Sums of squares for the gap of a 5-state chain with a matrix-product ground state

On an infinite chain with the states |0⟩, |1⟩, |2⟩, |3⟩, |4⟩, Ω has amplitudes ⋯A(s₁)A(s₂)⋯, where
A(0) = [[0,1,−1], [−1,0,0], [−1,0,0]]
A(1) = [[1,0,0], [0,−1,1], [0,−1,−1]]
A(2) = [[1,0,0], [0,−1,−1], [0,1,−1]]
A(3) = [[0,1,1], [−1,0,0], [0,0,0]]
A(4) = [[0,1,−1], [1,0,0], [−1,0,0]]
In H = Σhᵢ, each h projects 2 adjacent sites on the kernel of their density matrix in Ω. Bound the bulk gap Δ.

All bounds are rounded outwards (lower ones down, upper ones up). The percentage after “at least” comes from the printed bounds, and is rounded down.

The entries of A(s₁)A(s₂) give the 2-site states that occur in Ω:
(1,1): −|03⟩ + 2|04⟩ + |11⟩ + |12⟩ + |21⟩ + |22⟩ − 2|30⟩ − |33⟩ − |43⟩ + 2|44⟩
(1,2): −2|02⟩ + |10⟩ + |13⟩ + |14⟩ + |20⟩ + |23⟩ + |24⟩ − 2|31⟩ − 2|42⟩
(1,3): 2|01⟩ − |10⟩ + |13⟩ − |14⟩ − |20⟩ + |23⟩ − |24⟩ − 2|32⟩ + 2|41⟩
(2,1): −|01⟩ − |02⟩ + |13⟩ − 2|14⟩ + 2|20⟩ + |23⟩ − |31⟩ − |32⟩ + |41⟩ + |42⟩
(2,2): −|00⟩ − |03⟩ − |04⟩ + 2|12⟩ + 2|21⟩ − |30⟩ − |33⟩ − |34⟩ + |40⟩ + |43⟩ + |44⟩
(2,3): |00⟩ − |03⟩ + |04⟩ − 2|11⟩ + 2|22⟩ + |30⟩ − |33⟩ + |34⟩ − |40⟩ + |43⟩ − |44⟩
(3,1): −|01⟩ − |02⟩ + 2|10⟩ + |13⟩ − |23⟩ + 2|24⟩ − |41⟩ − |42⟩
(3,2): −|00⟩ − |03⟩ − |04⟩ + 2|11⟩ − 2|22⟩ − |40⟩ − |43⟩ − |44⟩
(3,3): |00⟩ − |03⟩ + |04⟩ + 2|12⟩ + 2|21⟩ + |40⟩ − |43⟩ + |44⟩
They span 9 of 25 dimensions. Products of length 2 span all 3×3 matrices and 3 sites have exactly 9 zero-energy states. So on any longer stretch those differ only by their end indices, and Ω is the infinite chain's only one. The range of h, split into the parts P that it does not mix, is the orthogonal complement, spanned by these vectors:
P₁: |12⟩ − |21⟩; |00⟩ + |11⟩ + |43⟩; |03⟩ + |12⟩ − |40⟩; |04⟩ − |22⟩ + |43⟩; |00⟩ − |04⟩ − |30⟩ + |34⟩; |00⟩ − |04⟩ − |40⟩ + |44⟩; |00⟩ − |30⟩ − |34⟩ − |44⟩; |00⟩ + |03⟩ − |22⟩ − 2|33⟩
P₂: |10⟩ − |24⟩; |01⟩ + |20⟩ − |23⟩; |02⟩ + |10⟩ + |23⟩; |10⟩ − |13⟩ + |41⟩; |13⟩ + |14⟩ + |42⟩; |01⟩ − |02⟩ − |41⟩ + |42⟩; |13⟩ + |23⟩ + |31⟩ + |32⟩; |14⟩ + |20⟩ + |31⟩ − |32⟩

The transfer map E(X) = ΣA(s)XA(s)ᵀ is [[2,3,−1,−1,3], [3,2,0,0,2], [0,0,2,−2,0], [0,0,−2,2,0], [2,2,0,0,2]] on X₁₁,X₂₂,X₂₃,X₃₂,X₃₃ and [[−2,0,−1,−1], [0,−2,−2,2], [−1,−1,−2,0], [−2,2,0,−2]] on X₁₂,X₁₃,X₂₁,X₃₁. From (x + 1)x²(x − 4)(x − 7)(x² + 5x + 2)(x² + 3x − 2) = 0 its top eigenvalue is λ = 7, with left eigenvector L = [[7,0,0], [0,7,−1], [0,−1,7]] and right R = diag(21, 19, 16). The next in modulus is −4.562, so the correlation length is 2.34.

One site has density matrix [[497,0,0,147,245], [0,631,147,0,0], [0,147,643,0,0], [147,0,0,392,−147], [245,0,0,−147,581]]/2744. A single mode Σₓe^(ikx)(Oₓ − ⟨O⟩)Ω is orthogonal to Ω, so Δ is at most its energy f/S, where f and S are the Fourier sums over all x of ⟨O₀†HOₓ⟩ and of the connected Cₓ = ⟨O₀†Oₓ⟩. Cₓ and S come from unrounded values. The 9 best distinct bounds from the |s⟩⟨t|, with k the best multiple of π/2 or π/3 for each O:
O | ⟨O⟩ | C₀, C₁, C₂ | f | k | S | Δ ≤
|0⟩⟨2| | 0 | 643/2744, −37/1372, 0.0167 | 0.2786 + 0.01458 cos k | π | 0.3790 | 0.697
|1⟩⟨2| | 3/56 | 0.231, 25/448, 0.0285 | 0.2724 + 0.01579 cos k | 0 | 0.4779 | 0.604
|1⟩⟨3| | 0 | 1/7, −1/49, 0.0146 | 0.17725 − 0.0018849 cos k | π | 0.25923 | 0.692
|1⟩⟨4| | 0 | 83/392, −10/343, 0.0203 | 0.252 + 0.00620 cos k | π | 0.384 | 0.641
|2⟩⟨0| | 0 | 71/392, −37/1372, 0.0167 | 0.2273 − 0.005971 cos k | π | 0.3258 | 0.716
|2⟩⟨1| | 3/56 | 0.227, 25/448, 0.0285 | 0.272 + 0.0180 cos k | 0 | 0.474 | 0.612
|2⟩⟨4| | 0 | 83/392, −43/1372, 0.0171 | 0.2586 − 0.005297 cos k | π | 0.3667 | 0.720
|4⟩⟨1| | 0 | 631/2744, −10/343, 0.0203 | 0.270 + 0.00680 cos k | π | 0.402 | 0.655
|4⟩⟨2| | 0 | 643/2744, −43/1372, 0.0171 | 0.2756 − 0.001703 cos k | π | 0.3893 | 0.713
Optimizing a plane wave of one tensor B that replaces the A's on 1, 2, 3 sites (36, 180, 900 parameters, 6 s) gives Δ ≤ 0.0616, 0.0527, 0.0512 at k = π.

Lower bounds. Let εₘ be the least nonzero level of m consecutive terms with open ends. Terms more than 1 apart commute, so their products are ≥ 0, and ‖h‖ ≤ 1. Squaring the block and adding its translates, as Knabe did, then gives Δ ≥ (mεₘ − 1)/(m − 1), which no length below makes positive. More flexibly, a semidefinite program makes Σᵢⱼhᵢhⱼ/(m − |i − j|) − γΣhᵢ/m + Y⊗1 − 1⊗Y ≥ 0 on the block, where Y acts on the excited states of m − 1 terms, within each class of strings that they connect. Over all translates Y cancels and only distant products are missing, so H² ≥ γH and Δ ≥ γ.
m | largest matrix | εₘ ≥ | unknowns in Y | γ | seconds
2 | 63 | 0.0901 | 72 | fails (≈ −0.51) | 0.06
3 | 313 | 0.0933 | 3423 | fails (≈ −0.0056) | 15

So Δ ≤ 0.0512, and none of these lower bounds is positive. The level ε₃ exceeds Δ by at least 82%. A ring of 6 sites has gap 0.0474 (uncertified).